Heat-bath dynamics of binary sequences without 101 or 111

Each site of an infinite chain holds 0 or 1. There may be no string 101 and no string 111. All allowed configurations have equal weight. At rate 1 each site is redrawn given all the others. Bound the generator's gap Δ in equilibrium.

All bounds are rounded outwards (lower ones down, upper ones up). The percentage width comes from the printed bounds, as does the percentage after “at least”, which is rounded down.

Minus the generator is H = Σhᵢ, with projectors hᵢ = 1 − (conditional average over site i). In each context, with a dot for that site, the odds of 0:1 are
1:1 in 00·00 00·10 01·00
Elsewhere its value is forced.
The moves connect all fillings of 3 or more sites, so only constants are invariant.

Path coupling gives Δ ≥ κ if a one-site difference between two copies always heals faster, by κ, than it spreads. It spreads to a neighbour at the difference of that neighbour's two flip rates. The worst contexts, one for each net rate:
context | healing rate | spreading rates at offsets −2,−1,1,2 | net
1000·0001 | 1 | 0, 0, 0, 0 | 1
0000·0001 | 1 | 1/2, 0, 0, 0 | 1/2
0000·0000 | 1 | 1/2, 0, 0, 1/2 | 0
So it fails.

H² is H plus anticommutators, and only nearby ones can be negative. They obey {hᵢ,hⱼ} ≥ −c(hᵢ + hⱼ), with c the largest canonical correlation below 1 between the two sites, given the rest. The leading cases at each distance, one for each nonzero value:
context | joint weights | c²
00·0·00 | [[1,1], [1,0]] | 1²/(2·1·2·1) = 1/4
So c ≤ 0 and 1/2 at distances 1 and 2: H² ≥ (1 − 2Σc)H just fails.

The transfer matrix on 00, 01, 10, 11 is [[1,1,0,0], [0,0,1,1], [1,0,0,0], [0,0,1,0]]. From (x² + 1)(x² − x − 1) = 0 its top eigenvalue is (1 + √5)/2, with eigenvector (1, 0.6180, 0.6180, 0.3820). Unrounded, these give P(000) = 0.324, P(001) = 0.200, P(010) = 0.124, P(011) = 0.076, P(100) = 0.200, P(110) = 0.076.

Upper bounds. A test function Σₓe^(ikx)uₓ gives Δ ≤ f/S, its Dirichlet form over its variance, per site. Below, [w] is 1 where the string w occurs and 0 elsewhere. For u = [0] at k = π/2, f sums probability × rate × |change|² over one direction of each move that contributes: (1→0) 0.2764 × 1/2 × 1. S is the Fourier sum of the covariances at all distances, and both come from unrounded values. The best few distinct bounds from each length of string, with k the best multiple of π/2 or π/3 for each u:
u | mean | covariance at distance 0, 1, … | k | S | f | Δ ≤
[0] | 0.724 | 0.200, 0, −0.0764 | π/2 | 0.4472 | 0.1382 | 0.310
[00] | 0.524 | 0.249, 0.0494, −0.0742 | π/2 | 0.498 | 0.200 | 0.402
[01] | 0.200 | 0.160, −0.0400, −0.0400 | π/2 | 0.298 | 0.138 | 0.464
[001] | 0.200 | 0.160, −0.0400, −0.0400 | π/2 | 0.298 | 0.138 | 0.464
[011] | 0.0764 | 0.0706, −0.00584, −0.00584 | π/2 | 0.0981 | 0.0764 | 0.779
[0011] | 0.0764 | 0.0706, −0.00584, −0.00584, −0.00584 | π/2 | 0.0981 | 0.0764 | 0.779
Optimizing u on 3, 4, 5, 7, 9 sites (2, 3, 6, 15, 40 parameters, 0.08 s) gives Δ ≤ 0.310, 0.310, 0.292894, 0.292894, 0.292894 at k = π/2.

Lower bounds. Let εₘ be the least nonzero level of m consecutive terms with the worst fixed boundary. Terms more than 2 apart commute, so their products are ≥ 0, and ‖h‖ ≤ 1. Squaring the block and adding its translates, as Knabe did, then gives Δ ≥ (mεₘ − 2²)/(m − 2), which no length below makes positive. A semidefinite program also finds a γ for which H² − γH splits into positive m-term pieces and positive distant products, so Δ ≥ γ.
m | largest matrix | εₘ ≥ | that boundary | unknowns in the program | γ | seconds
3 | 6 | 1/2 | 00…00 | 12 | none | 0.02
4 | 9 | 1/2 | 00…00 | 43 | none | 0.02
5 | 15 | 0.4149 | 00…00 | 130 | 0.261 | 0.1
6 | 25 | 0.4149 | 00…00 | 371 | 0.261 | 0.2
7 | 40 | 0.3765 | 00…00 | 1020 | 0.292893 | 0.5
8 | 64 | 0.3765 | 00…00 | – | not run | 0.03
9 | 104 | 0.3535 | 00…00 | – | not run | 0.04

So 0.292893 ≤ Δ ≤ 0.292894, a width of under 0.001% of the upper bound. The level ε₉ exceeds Δ by at least 20%.